Anticommutation bounds for the XYZ model on a 12-site fragment of the honeycomb lattice

With Pauli matrices X, Y, Z on 12 sites, H is the sum of
XᵢXⱼ + 2YᵢYⱼ − 4ZᵢZⱼ on i–j = 1–2, 2–3, 2–4, 4–5, 5–6, 5–7, 6–8, 7–9, 8–10, 9–10, 9–11, 11–12
Bound its lowest eigenvalue E₀.

Bounds, including those on the stars' eigenvalues, are rounded outwards (lower ones down, upper ones up). Percentages come from the printed bounds.

The 36 terms alone give E₀ ≥ −12×1 − 12×2 − 12×4 = −84. If strings P anticommute in pairs, (Σ cP)² = Σ c². Split H into such groups, and add up their minima:
  X₁X₂ − 4Z₂Z₃ + 2Y₂Y₄ ≥ −√21
  2Y₁Y₂ + X₂X₃ − 4Z₂Z₄ ≥ −√21
  −4Z₁Z₂ + 2Y₂Y₃ + X₂X₄ ≥ −√21
  X₄X₅ + 2Y₅Y₆ − 4Z₅Z₇ ≥ −√21
  2Y₄Y₅ − 4Z₅Z₆ + X₅X₇ ≥ −√21
  −4Z₄Z₅ + X₅X₆ + 2Y₅Y₇ ≥ −√21
  X₆X₈ + 2Y₈Y₁₀ ≥ −√5
  2Y₆Y₈ − 4Z₈Z₁₀ ≥ −√20
  −4Z₆Z₈ + X₈X₁₀ ≥ −√17
  X₇X₉ + 2Y₉Y₁₀ − 4Z₉Z₁₁ ≥ −√21
  2Y₇Y₉ − 4Z₉Z₁₀ + X₉X₁₁ ≥ −√21
  −4Z₇Z₉ + X₉X₁₀ + 2Y₉Y₁₁ ≥ −√21
  X₁₁X₁₂ ≥ −1
  2Y₁₁Y₁₂ ≥ −2
  −4Z₁₁Z₁₂ ≥ −4
So E₀ ≥ −9×√21 − √5 − √20 − √17 − 1 − 2 − 4 ≥ −59.075.

Halving some terms between two groups does better:
  X₁X₂ − 4Z₂Z₃ + 2Y₂Y₄ ≥ −√21
  2Y₁Y₂ + X₂X₃ − 4Z₂Z₄ ≥ −√21
  −4Z₁Z₂ + 2Y₂Y₃ + X₂X₄ ≥ −√21
  X₄X₅ + 2Y₅Y₆ − 4Z₅Z₇ ≥ −√21
  2Y₄Y₅ − 4Z₅Z₆ + X₅X₇ ≥ −√21
  −4Z₄Z₅ + X₅X₆ + 2Y₅Y₇ ≥ −√21
  X₆X₈ − 2Z₈Z₁₀ ≥ −√5
  2Y₆Y₈ − 2Z₈Z₁₀ ≥ −√8
  −4Z₆Z₈ + 2Y₈Y₁₀ ≥ −√20
  X₇X₉ − 2Z₉Z₁₀ + Y₉Y₁₁ ≥ −√6
  2Y₇Y₉ + X₉X₁₀ − 2Z₉Z₁₁ ≥ −3
  −4Z₇Z₉ + 2Y₉Y₁₀ + X₉X₁₁ ≥ −√21
  X₈X₁₀ − 2Z₉Z₁₀ ≥ −√5
  Y₉Y₁₁ − 4Z₁₁Z₁₂ ≥ −√17
  −2Z₉Z₁₁ + 2Y₁₁Y₁₂ ≥ −√8
  X₁₁X₁₂ ≥ −1
So E₀ ≥ −7×√21 − 2×√5 − 2×√8 − √20 − √6 − 3 − √17 − 1 ≥ −57.252.

Or split H into stars, each with half of each of one site's bonds. Their lowest eigenvalues are at least −2.501 for {1,3,12}, −6.146 for {2,5,9} and −4.14 for {4,6,7,8,10,11}, so E₀ ≥ −50.781.

From above, take a stabilizer state with Z₁Z₂ = Z₂Z₃ = Z₂Z₄ = Z₄Z₅ = Z₅Z₆ = Z₅Z₇ = Z₆Z₈ = Z₇Z₉ = Z₈Z₁₀ = Z₉Z₁₁ = Z₁₁Z₁₂ = +1. Then Z₉Z₁₀ = Z₅Z₆·Z₅Z₇·Z₆Z₈·Z₇Z₉·Z₈Z₁₀ = +1. The other 24 terms average 0, as each anticommutes with one of these (X₁X₂ with Z₂Z₃, Y₁Y₂ with Z₂Z₃, X₂X₃ with Z₁Z₂, Y₂Y₃ with Z₁Z₂, X₂X₄ with Z₁Z₂, Y₂Y₄ with Z₁Z₂, X₄X₅ with Z₂Z₄, Y₄Y₅ with Z₂Z₄, …). So E₀ ≤ −12×4 = −48.

A Lanczos vector on 4096 states certifies E₀ ≤ −48.71776. Relative to that upper bound, the groups are 18% off, the stars 4.2% and the stabilizer state 1.5%. A moment bound minimizes ⟨H⟩ requiring only ⟨O†O⟩ ≥ 0, for O in the span of 1 and:
  the 36 single Paulis (168 moments after symmetry): no gain over −84
  the 36 terms, knowing only which anticommute (Lovász): E₀ ≥ −56.602, 16% off
  the terms, with their true products (453 moments, 0.1 s): E₀ ≥ −49.330, 1.3% off
  + all strings on a site or bond (1050 moments, 0.6 s): E₀ ≥ −48.913, 0.40% off
  + products of touching terms (4182 moments, 22 s): E₀ ≥ −48.7229, 0.011% off

Uncertified means of each type of term:
term | Lovász | last relaxation | a ground state
XX | −0.367 | 0.117 | 0.116
YY | −0.472 | −0.124 | −0.123
ZZ | 0.851 | 0.982 | 0.983